Stretching zero-point energy of 5-aminothiazole

Consider the 4 bonds to hydrogen of 5-aminothiazole (SMILES Nc1cncs1), leaving out all other motion: 1 is N–H (1.015 Å, a = 2.15 Å⁻¹); 2 is N–H (1.016 Å, a = 2.14 Å⁻¹); 3 is C–H (1.092 Å, a = 1.91 Å⁻¹); 4 is C–H (1.092 Å, a = 1.91 Å⁻¹). With Δrᵢ a bond's extension and aᵢ its Morse parameter, let xᵢ = aᵢΔrᵢ ∈ ℝ, pᵢ = −i∂/∂xᵢ and yᵢ = 1 − exp(−xᵢ). Wilson's kinetic matrix and B3LYP/def2-SVP force constants, rounded and without couplings under 0.4%, give symmetric matrices g and f. In cm⁻¹, H = p·gp + y·fy, with

p·gp = 82.9p₁² + 82.1p₂² + 66.1(p₃² + p₄²) − 4.1p₁p₂,
y·fy = 39300y₁² + 39800y₂² + 38900y₃² + 39200y₄².

Bound its lowest eigenvalue E. All claims are about this model, not about experiment.

Bounds, including any figure marked "at least", are rounded outwards (lower ones down, upper ones up); within lower bounds, ε and d·η/2 are rounded up, and the bonds' energies down, while the full N is shrunk slightly. The percentages below come from the printed numbers.

Uncoupled, each bond would be a Morse oscillator with energy √(gᵢᵢfᵢᵢ) − gᵢᵢ/4, in all 1784.2598 + 1787.1199 + 1586.9992 + 1593.1706 = 6751.5495. Since |2gᵢⱼpᵢpⱼ| ≤ ε(gᵢᵢpᵢ² + gⱼⱼpⱼ²) for ε = |gᵢⱼ|/√(gᵢᵢgⱼⱼ), and likewise for f, paying for the cross terms leaves the shares (0.975, 0.975, 1, 1) of the gᵢᵢ and (1, 1, 1, 1) of the fᵢᵢ. So E ≥ 1762.07 + 1764.89 + 1586.99 + 1593.17 = 6707.12, and with one quantum in bond 3 the next level is at least 9781.97.

Completing a square with any vector field F(x) gives p·gp ≥ div F − F·g⁻¹F. Take F = N(y − η) for a matrix N with diagonal d, so that div F = Σdᵢ(1 − yᵢ), and put η = f⁻¹d/2. What remains is a quadratic form, and

E ≥ tr N − d·η/2 whenever f − Nᵀg⁻¹N ⪰ 0.

For N = diag(1782.3, 1785, 1603.5, 1609.6) that matrix has the pivots 958, 7.23, 1.18, 4.66, and E ≥ 6780.4 − 73.27. The choice N = √(gf) makes the matrix vanish. Its trace is half the sum of the harmonic frequencies 3207.0, 3219.4, 3567.4, 3657.3, which before their rounding is at least 6825.5706. It has d = (1804.85, 1807.51, 1603.52, 1609.70) and η = (0.0230, 0.0227, 0.0206, 0.0205), whose unrounded values give d·η/2 ≤ 74.2937. A rounded version that passes the test exactly is N = [1804.84, −22.59, 0, 0; −22.3, 1807.5, 0, 0; 0, 0, 1603.52, 0; 0, 0, 0, 1609.69], which gives 6751.256.

From above, take the product of exp(−bᵢ(1 − mᵢ)xᵢ + bᵢyᵢ), with b = (21.77, 22.02, 24.26, 24.35) and means ⟨y⟩ = m = (0.023, 0.0227, 0.0206, 0.0205). Its energy is 3338.560 (kinetic) + 3338.710 (variances) + 74.280 (m·fm). Ritz's method multiplies it by polynomials in y. Each distance below is to the best opposite bound, 6751.279114 or 6751.279115, relative to the anharmonic correction 74.2937.

method | bound | distance | time
N diagonal | ≥ 6707.13 | 59% | 20 ms
N on bonds that meet (6 entries) | ≥ 6751.2769 | 0.0030% | 20 ms
N full (16 entries) | ≥ 6751.2769 | 0.0030% | 4 ms
degree 0 (1 function) | ≤ 6751.55 | 0.36% | 20 ms
degree 2 (15 functions) | ≤ 6751.2833 | 0.0056% | 20 ms
degree 4 (70 functions) | ≤ 6751.279118 | 5.4×10⁻⁶% | 20 ms
degree 6 (210 functions) | ≤ 6751.279115 | 1.3×10⁻⁶% | 30 ms

Temple's inequality, with the variance 0.0003932 at degree 6 and the next level's bound 9781.97, gives E ≥ 6751.279114. That beats the full N. So 6751.279114 ≤ E ≤ 6751.279115 for 5-aminothiazole, and the uncoupled value is too high by at least 0.27.

Forcing some entries of N to zero, and maximizing its trace again, shows what the 5 kinds of pair with the largest |NᵢⱼNⱼᵢ| are worth; the loss is the fall in the lower bound. Couplings are relative to the geometric mean of the diagonal, and the correlation of the y's is the Ritz state's.

pairs | bonds | in g | in f | correlation | loss
(1,2) | N–H, N–H | −0.025 | 0 | −0.012 | 44
(1,3) | N–H, C–H | 0 | 0 | 0.000 | <0.3
(1,4) | N–H, C–H | 0 | 0 | 0.000 | <0.3
(2,3) | N–H, C–H | 0 | 0 | 0.000 | <0.3
(2,4) | N–H, C–H | 0 | 0 | 0.000 | <0.3

For other masses, recalculate the full N, and the Ritz value at degree 6 with b and m adapted to the new g. A deuteron on bond 1 makes g₁₁ = 44.27 and 6274.8086 ≤ E ≤ 6274.8116. A deuteron on bond 2 makes g₂₂ = 43.83 and 6273.8096 ≤ E ≤ 6273.8125. A deuteron on bond 3 makes g₃₃ = 35.61 and 6332.3327 ≤ E ≤ 6332.3349. A deuteron on bond 4 makes g₄₄ = 35.61 and 6330.6910 ≤ E ≤ 6330.6932. In this model deuterium therefore prefers bond 2 (N–H), by at least 0.99 cm⁻¹.

Gaps and ratios use the printed bounds unless stated. Intermediate decimals and uncertified values are each rounded from full precision. The final lower bound is from Temple's inequality. The rounded N that is printed proves less.